N-representability conditions along a potential curve: starting from one C–C σ bond and two unpaired electrons of the triplet [BH]C[CH2]

We compare three geometries.
A. The triplet C₂H₅B (SMILES [BH]C[CH2], with its heavy atoms numbered from the left). Bond lengths in Å: C2–C3 1.48.
B. The triplet C₂H₅B, with its C2–C3 bond stretched from 1.48 to 2.45 Å.
C. The triplet C₂H₅B, with its C2–C3 bond stretched from 1.48 to 2.90 Å.

We keep 4 electrons in 4 atom-centred combinations of ROHF/6-31G* orbitals of the triplet, and freeze the other 18. They are 1 = sp(C2→C3), 2 = sp(C3→C2), 3 = sp(B), 4 = p(C3).

H = Σ h_pq E_pq + ½ Σ (pq|rs)(E_pq E_rs − δ_qr E_ps), where E_pq = a_p†a_q + b_p†b_q, and a and b annihilate up and down electrons. Our bounds are for this finite model, defined by these rounded integrals, with h_pq = h_qp, (pq|rs) = (qp|rs) = (rs|pq) and all others zero. Repulsion integrals under 2 were replaced by their mean field. All energies are in millihartree. H leaves out the nuclear repulsion and the frozen electrons' energy, which change with the geometry, so only the gaps can be compared between geometries. Each integral is given at A/B/C.
h11 = −1573/−1181/−1080, h22 = −1697/−1395/−1298, h33 = −1008/−902/−868, h44 = −1439/−1250/−1195, h12 = −510/−105/−56, h13 = −32/−49/−52, h14 = −11/−2/−2, h23 = 7/−6/−4, h24 = 6/17/27, h34 = 5/−4/0
(11|11) = 813/634/604, (11|22) = 513/308/255, (11|33) = 262/256/257, (11|44) = 366/240/204, (22|22) = 812/624/578, (22|33) = 211/169/154, (22|44) = 560/511/494, (33|33) = 508/513/511, (33|44) = 200/150/135, (44|44) = 536/567/572
(12|12) = 15/9/7, (13|13) = 3/3/3, (14|14) = 3/0/0, (24|24) = 58/43/39, (34|34) = 2/0/0
(11|12) = 16/−14/−17, (11|13) = −11/−3/−2, (11|14) = 8/0/0, (11|23) = −5/3/4, (11|24) = 0/0/−2, (11|34) = 3/2/0, (22|12) = 24/−7/−9, (22|13) = −7/−3/−3, (22|23) = −7/5/6, (22|24) = 0/−4/−6, (22|34) = −8/0/0, (33|12) = 0/−2/−3, (33|13) = −6/−8/−8, (33|14) = 8/4/2, (33|23) = 3/0/−2, (33|24) = 12/7/5, (33|34) = −6/−3/−2, (44|12) = 2/−12/−12, (44|13) = −2/−2/−2, (44|14) = −3/−2/0, (44|23) = −2/4/4, (44|24) = −10/−10/−12, (44|34) = −7/0/0
(12|13) = −2/0/0, (13|24) = −2/0/0, (14|24) = 4/0/0, (23|24) = −2/0/0

We want one set of conditions that bounds the energy E of the lowest triplet well at all three geometries. Which are needed where? The variational 2-RDM (two-electron reduced density matrix) lower bound, or bootstrap, is a semidefinite program. Its unknowns are the one- and two-body moments (expectation values), and it minimizes ⟨H⟩ under conditions that the true state meets. The moments that it finds, the minimizer, need not be those of any state. They can be taken real, and averaged over spin rotations. For an open shell, averaging over rotations makes the program smaller but the bound weaker. We start with the sum rules ⟨N⟩ = 4, ⟨E_pq N⟩ = 4⟨E_pq⟩ and ⟨S²⟩ = 2, and with ⟨O†O⟩ ≥ 0 for every O that removes two electrons (the P condition), adds two (Q) or moves one (G). At each step we try further conditions, going on to larger ones, up to a limit, if none gains much. We shortlist them by their results, and from that list keep the cheapest that lowers the largest gap at least three quarters as much as the best.

For orbital 1, say, α1 = a1†a1, β1 = b1†b1, α1′ = 1 − α1, n1 = E11, q1 = n1 − 1, S1 is its spin, and s1 projects on single occupation. Numbers are computed in floating point unless they are called proved. Proved bounds are rounded outwards. Unproved energies and gains can be off by 1 in their last digit, as we round them so that they add up. Working uses the printed numbers, an expectation value given without working uses the unrounded moments, and a 0 may be a small number rounded.

The upper bounds come from trial states. Their main configurations are given as the number of electrons in each orbital, with their weights rounded down.
At A, the lowest triplet eigenvector is at −4470.611, with 1111 57.4%, 2011 21.1%, 0211 20.9%, 0121 0.14%, 1021 0.11%, 2101 0.10%.
At B, the lowest triplet eigenvector is at −3272.536, with 1111 74.2%, 0211 12.6%, 2011 8.8%, 2101 1.5%, 0121 1.5%, 1201 0.63%.
At C, the lowest triplet eigenvector is at −3057.387, with 1111 81.0%, 0211 6.2%, 2011 4.2%, 0121 3.6%, 2101 3.6%, 1201 0.63%.

Step 1. P, Q and G leave gaps of 0.767, 3.731 and 5.057.

We look at A. We show a few of the moments, rounded, in units of 10⁻⁴. We mostly pick ones that differ a lot from the trial state's, or that a test below depends on.
moment | meaning | trial state | minimizer
S1·S2 | spin correlation of sp(C2→C3) and sp(C3→C2) | −4288 | −4315
S1·S4 | spin correlation of sp(C2→C3) and p(C3) | −276 | −338
S2·S3 | spin correlation of sp(C3→C2) and sp(B) | 114 | 144
S2·S4 | spin correlation of sp(C3→C2) and p(C3) | 270 | 369
S3·S4 | spin correlation of sp(B) and p(C3) | 2483 | 2448
E31 | an electron from sp(C2→C3) to sp(B) | 682 | 686
E43 | an electron from sp(B) to p(C3) | −10 | 4
Against the trial state, the minimizer changes the terms of H that move no electrons by −1.48. Among the others, it saves most on moving an electron from sp(B) to p(C3) (−0.06), then an electron from sp(C2→C3) to sp(B) (−0.05), then a pair from sp(C3→C2) to p(C3) (−0.03).

To find the numbered tests, we scan thousands of simple inequalities at the minimizer, and pick a few that it breaks, favouring short ones with a large estimated gain.

Erdahl's T2 condition is ⟨O†O + OO†⟩ ≥ 0 for any sum O of products of a creator followed by two annihilators. The three-body terms cancel.
(1) This tests the amplitude for moving an electron from sp(C3→C2) to sp(B) with the T2 operators u = a4†a1a2, v = b4†a1b3 and w = b4†b1a2, writing (u,v) for ⟨u†v + vu†⟩.
(u,u) = ⟨α1α2α4′ + α1′α2′α4⟩ = ⟨α4 + α1α2 − α1α4 − α2α4⟩ = 4998 + 11 − 2392 − 2614 = 3
(v,v) = ⟨α1β3β4′ + α1′β3′β4⟩ = ⟨β4 + α1β3 − α1β4 − β3β4⟩ = 4998 + 2540 − 2618 − 3317 = 1603
(w,w) = ⟨β1α2β4′ + β1′α2′β4⟩ = ⟨β4 + β1α2 − β1β4 − α2β4⟩ = 4998 + 2888 − 2392 − 2367 = 3127
(u,v) = ⟨a4†b3†b4a2⟩ = 98
(u,w) = ⟨a1†b4†b1a4⟩ = 225
(v,w) = ⟨−a1†b3†b1a2⟩ = −171
For O = 14u − v − w, (O,O) = 196(3) + 1603 + 3127 − 28(98) − 28(225) + 2(−171) = −4068, which is impossible. The trial state gives 414.

We look at B.
moment | meaning | trial state | minimizer
S1·S3 | spin correlation of sp(C2→C3) and sp(B) | −1293 | −1673
S1·S4 | spin correlation of sp(C2→C3) and p(C3) | −1451 | −1164
S2·S4 | spin correlation of sp(C3→C2) and p(C3) | 1272 | 1476
E31 | an electron from sp(C2→C3) to sp(B) | 2420 | 2596
E21² | a pair from sp(C2→C3) to sp(C3→C2) | 2119 | 1944
Against the trial state, the minimizer changes the terms of H that move no electrons by −6.00. Among the others, it saves most on moving an electron from sp(C2→C3) to sp(B) (−2.09).

(2) This tests the spins and occupations of sp(C2→C3), sp(C3→C2) and p(C3) with the T2 operators u = a4†a1a2, v = b4†a1b2 and w = b4†b1a2.
(u,u) = ⟨α1α2α4′ + α1′α2′α4⟩ = ⟨α4 + α1α2 − α1α4 − α2α4⟩ = 4995 + 260 − 2023 − 3087 = 145
(v,v) = ⟨α1β2β4′ + α1′β2′β4⟩ = ⟨β4 + α1β2 − α1β4 − β2β4⟩ = 4995 + 3779 − 2799 − 3087 = 2888
(w,w) = ⟨β1α2β4′ + β1′α2′β4⟩ = ⟨β4 + β1α2 − β1β4 − α2β4⟩ = 4995 + 3779 − 2023 − 2103 = 4648
(u,v) = ⟨a2†b4†b2a4⟩ = −984
(u,w) = ⟨a1†b4†b1a4⟩ = 776
(v,w) = ⟨−a1†b2†b1a2⟩ = −3519
For O = 4u + 3v + w, (O,O) = 16(145) + 9(2888) + 4648 + 24(−984) + 8(776) + 6(−3519) = −5562, which is impossible. The trial state gives 1605. Mixing in 5562/7167 ≈ 78% of the trial state would repair it, so alone it can close at most that much of the gap.

We look at C.
moment | meaning | trial state | minimizer
S1·S2 | spin correlation of sp(C2→C3) and sp(C3→C2) | −4193 | −4762
S1·S3 | spin correlation of sp(C2→C3) and sp(B) | −3621 | −3795
S1·S4 | spin correlation of sp(C2→C3) and p(C3) | −1848 | −1237
E21 | an electron from sp(C2→C3) to sp(C3→C2) | 5344 | 5449
E21² | a pair from sp(C2→C3) to sp(C3→C2) | 1031 | 932
Against the trial state, the minimizer changes the terms of H that move no electrons by −3.12. Among the others, it saves most on moving an electron from sp(C2→C3) to sp(C3→C2) (−1.96).

(3) The spin of sp(C2→C3) can't pair fully with sp(C3→C2) and sp(B) at once. They have spin j ≤ 1, and its product with a spin ½ is at least −(j + 1)/2. So S1·(S2 + S3) ≥ −s1.
⟨s1 + S1·S2 + S1·S3⟩ = 8399 + (−4762) + (−3795) = −158, which is impossible. The trial state gives 403.

(4) X = α1 + α2 + α3 − 1 takes integer values, so X(X − 1) ≥ 0.
⟨½X(X − 1)⟩ = ⟨1 − α1 − α2 − α3 + α1α2 + α1α3 + α2α3⟩ = 10000 − 4915 − 5133 − 4958 + 700 + 1009 + 3161 = −136, which is impossible. The trial state gives 100. So alone it can close at most 136/236 ≈ 58% of the gap.

T1 is like T2, but for products of three annihilators. T2′ extends T2 by letting each of its two squares add its own single annihilators, on any of the same orbitals, to O. Braces limit O to some orbitals. Three sets in braces give the orbitals for each of O's three factors. We can ask that a few orbitals have a positive reduced density matrix, with only the electron numbers and spins that the other orbitals can complete. Its higher moments are new unknowns, shared with any other condition on those orbitals.
A condition's cost is its number of Lagrange multipliers: one for an equation or inequality, and r(r + 1)/2 for each spin block with r rows, which makes 424 for P, Q and G. Its gain is the rise in the bound when we add it and solve again.
To search for good orbitals for a type of condition, we estimate the gains of many choices at one geometry, solve with up to three of the most promising, and list the best at that geometry. Other candidates may just take the orbitals of a numbered test. In all we solve with 15 conditions, and list 11.
condition | cost | gain at A | gain at B | gain at C | largest gap
(1) alone | 1 | 0.324 | 0.000 | 0.000 | 5.057
(2) alone | 1 | 0.000 | 1.369 | 1.449 | 3.608
(4) alone | 1 | 0.000 | 0.086 | 0.411 | 4.646
T2 on {4}†{1}{2} | 4 | 0.255 | 1.506 | 1.606 | 3.451
(4) for every choice of orbitals | 4 | 0.000 | 0.086 | 0.411 | 4.646
(3) for every choice of orbitals | 12 | 0.000 | 0.000 | 0.086 | 4.971
T2 on {4}†{1}{2,3} | 13 | 0.412 | 1.764 | 2.930 | 2.127
density matrix of {2,3} | 13 | 0.055 | 0.009 | 0.007 | 5.050
density matrix of {1,3} | 13 | 0.000 | 0.068 | 0.520 | 4.537
T2′ on {4}†{1}{2} | 37 | 0.268 | 1.559 | 1.685 | 3.372
T1 on {1,2,3} | 37 | 0.088 | 0.622 | 2.450 | 3.109
We keep T2 on {4}†{1}{2,3}, and the gaps become 0.355, 1.967 and 2.127.

Step 2. The largest gap is at C.
moment | meaning | trial state | minimizer
q3 | excess electrons in sp(B) | −34 | −116
q4 | excess electrons in p(C3) | −19 | −80
S1·S4 | spin correlation of sp(C2→C3) and p(C3) | −1848 | −1637
E21 | an electron from sp(C2→C3) to sp(C3→C2) | 5344 | 5417
E31 | an electron from sp(C2→C3) to sp(B) | 4363 | 4452

Doublet or quartet limits O to that spin.
We solve with 12 conditions, and list 4.
condition | cost | gain at A | gain at B | gain at C | largest gap
density matrix of {1,3} | 13 | 0.001 | 0.119 | 0.830 | 1.848
T1 on {1,2,3} | 37 | 0.175 | 1.373 | 1.554 | 0.594
doublet T1 on {3}{1,2}{2,3,4} | 45 | 0.180 | 1.420 | 1.688 | 0.547
T2 on {2,3}†{1}{2,3} | 46 | 0.162 | 1.029 | 0.403 | 1.724
We keep T1 on {1,2,3}, and the gaps become 0.180, 0.594 and 0.573.

The non-parallelity error, the largest gap less the smallest, has gone from 4.290 to 0.414. For comparison, P, Q and G would leave 0.036, 0.051 and 0.060 with all of T1 at a cost of 220, or 0.000, 0.003 and 0.047 with all of T2′ at a cost of 2928.

For the member of the multiplet with Sz = S, which S₊ annihilates, instead of the average over rotations, P, Q and G alone would cost 1156 and leave an energy gap of 0.000 at A, 0.000 at B and 0.000 at C.

For the conditions that we kept, the Lagrange multipliers write H as a constant plus terms with nonnegative expectation values (a sum-of-squares certificate, too long to print). Rounding them and the trial states, checking in exact arithmetic and rounding the result outwards proves −4470.791 ≤ E(A) ≤ −4470.610, −3273.130 ≤ E(B) ≤ −3272.535 and −3057.960 ≤ E(C) ≤ −3057.386.
Evaluating the certificate in the trial state shows where the remaining gap at B is, rounded so as to add up: 0.047 in P, 0.205 in Q, 0.079 in G, 0.206 in T2 on {4}†{1}{2,3} and 0.057 in T1 on {1,2,3}.